Bounds on the spread of a 8σ hole in BBr

BBr has a bond of 1.90 Å, with z pointing from B to Br. Ĥ is the Coulomb Hamiltonian of 10 electrons (30 more are frozen) in 8 orbitals: 8σ² 9σ² 4π⁴ 10σ² of Hartree–Fock (RHF) in cc-pVTZ, and the 3 virtual combinations closest to the STO-3G space. Its rounded integrals define a finite-basis problem, not the continuum one. Energies are in eV, with totals counted from E(RHF) = −2597.089 Eh. The Fock levels are 8σ −28.88 (87% on Br), 9σ −16.99 (61% on Br), 4π −12.72 (93% on Br), 10σ −10.19 (81% on B), 5π 4.25 (93% on B) and 11σ 10.33 (66% on B). Percentages are uncertified weights of orbitals on atoms and, below, of vectors in excitations i → a of the RHF determinant (only the largest are listed).

ψ is the lowest of 328 ¹A₁ states (in C₂v). An electron is suddenly removed from 8σ. Bound the probability F(t) that the ion is left less than t above ψ, from k Lanczos steps on the normalized hole state. Their diagonal and off-diagonal elements a_k and b_k are fixed by its first 2k energy moments (ψ comes from an untimed, verified diagonalization). Bounds are rounded outwards. Widths are taken from the printed bounds; other table entries, intermediate steps and diagnostics use unrounded values.

The 8σ spin orbital has occupation 0.9986, and its hole spreads over 616 ²A₁ states with mean a₁ = 28.916, against Koopmans' 28.88. The variance, b₁² = 3.897², is 26% 8σ 10σ → 11σ, 18% 8σ 4π → 5π and 17% 9σ 4π → 5π. By Cantelli, F(25) ≤ 3.897²/(3.897² + 3.916²) ≈ 0.498 and F(37) ≥ 8.084²/(3.897² + 8.084²) ≈ 0.811.

With a₂ = 40.238 and b₂ = 11.343, the orthonormal polynomials at t = 31 are p₁ = 2.084/3.897 = 0.5348 and p₂ = (−9.238×0.5348 − 3.897)/11.343 = −0.7791. So a line at 31 can hold at most 1/(1 + 0.5348² + 0.7791²) ≈ 0.529. It does so when the Lanczos matrix is extended to 3×3 with the diagonal element 31 − 11.343×0.5348/(−0.7791) ≈ 38.8, which gives the rounded weights 0.4553 at 25.7, 0.5283 at 31 and 0.0164 at 51.2. By the Chebyshev–Markov–Stieltjes inequalities, its weight below t, without and with that line, encloses the true one: F(31) is in [0.455, 0.984]. No gap is needed.

The chain goes on with (a, b) = (47.7, 17.6), (51.3, 24.7), …, and 32 steps take 26 ms. The table bounds F(t), and its last row the most that any cell of a fine partition of the energy axis can hold:
t | k = 1 | k = 2 | k = 4 | k = 8 | k = 16 | k = 32
25 | [0, 0.498] | [0, 0.331] | [0, 0.291] | [0.001, 0.213] | [0.002, 0.170] | [0.005, 0.113]
27 | [0, 0.806] | [0, 0.773] | [0, 0.747] | [0.005, 0.701] | [0.026, 0.603] | [0.091, 0.488]
28 | [0, 0.948] | [0, 0.942] | [0.033, 0.898] | [0.056, 0.877] | [0.116, 0.820] | [0.224, 0.679]
29 | [0, 1] | [0.088, 0.971] | [0.165, 0.948] | [0.253, 0.924] | [0.308, 0.907] | [0.378, 0.877]
30 | [0.071, 1] | [0.279, 0.979] | [0.345, 0.966] | [0.457, 0.943] | [0.542, 0.926] | [0.655, 0.909]
31 | [0.222, 1] | [0.455, 0.984] | [0.499, 0.976] | [0.599, 0.956] | [0.699, 0.935] | [0.807, 0.916]
33 | [0.523, 1] | [0.670, 0.991] | [0.699, 0.985] | [0.758, 0.971] | [0.831, 0.949] | [0.880, 0.929]
37 | [0.811, 1] | [0.836, 0.999] | [0.868, 0.995] | [0.887, 0.990] | [0.905, 0.980] | [0.920, 0.967]
any one line | ≤ 1 | ≤ 0.95 | ≤ 0.87 | ≤ 0.83 | ≤ 0.71 | ≤ 0.52

Diagonalization (uncertified) finds the main lines 0.14 at 25.46 (44% 9σ 4π → 5π), 0.27 at 27.19 (24% 8σ hole), 0.15 at 29.29 (35% 4π² 10σ → 5π²) and 0.12 at 29.63 (40% 9σ 10σ → 11σ). The widest interval left, at t = 29, is 0.29 eV from the line at 29.29. By k = 32, at least 48% of the 8σ hole is provably outside its strongest line.

For each hole, the same bounds on F at a window's two ends bound the weight in it:
hole | occupation | a₁ | b₁ | k | heaviest Ritz line | window | weight in it
8σ | 0.999 | 28.92 | 3.90 | 32 | 0.479 at 29.13 | 27 to 31 | [0.320, 0.825]
9σ | 0.984 | 17.27 | 3.81 | 32 | 0.493 at 17.19 | 15 to 19 | [0.877, 0.880]
4π | 0.995 | 12.86 | 3.07 | 32 | 0.944 at 12.24 | 10 to 14 | [0.943, 0.944]
10σ | 0.963 | 10.54 | 4.05 | 32 | 0.916 at 9.52 | 8 to 12 | [0.915, 0.916]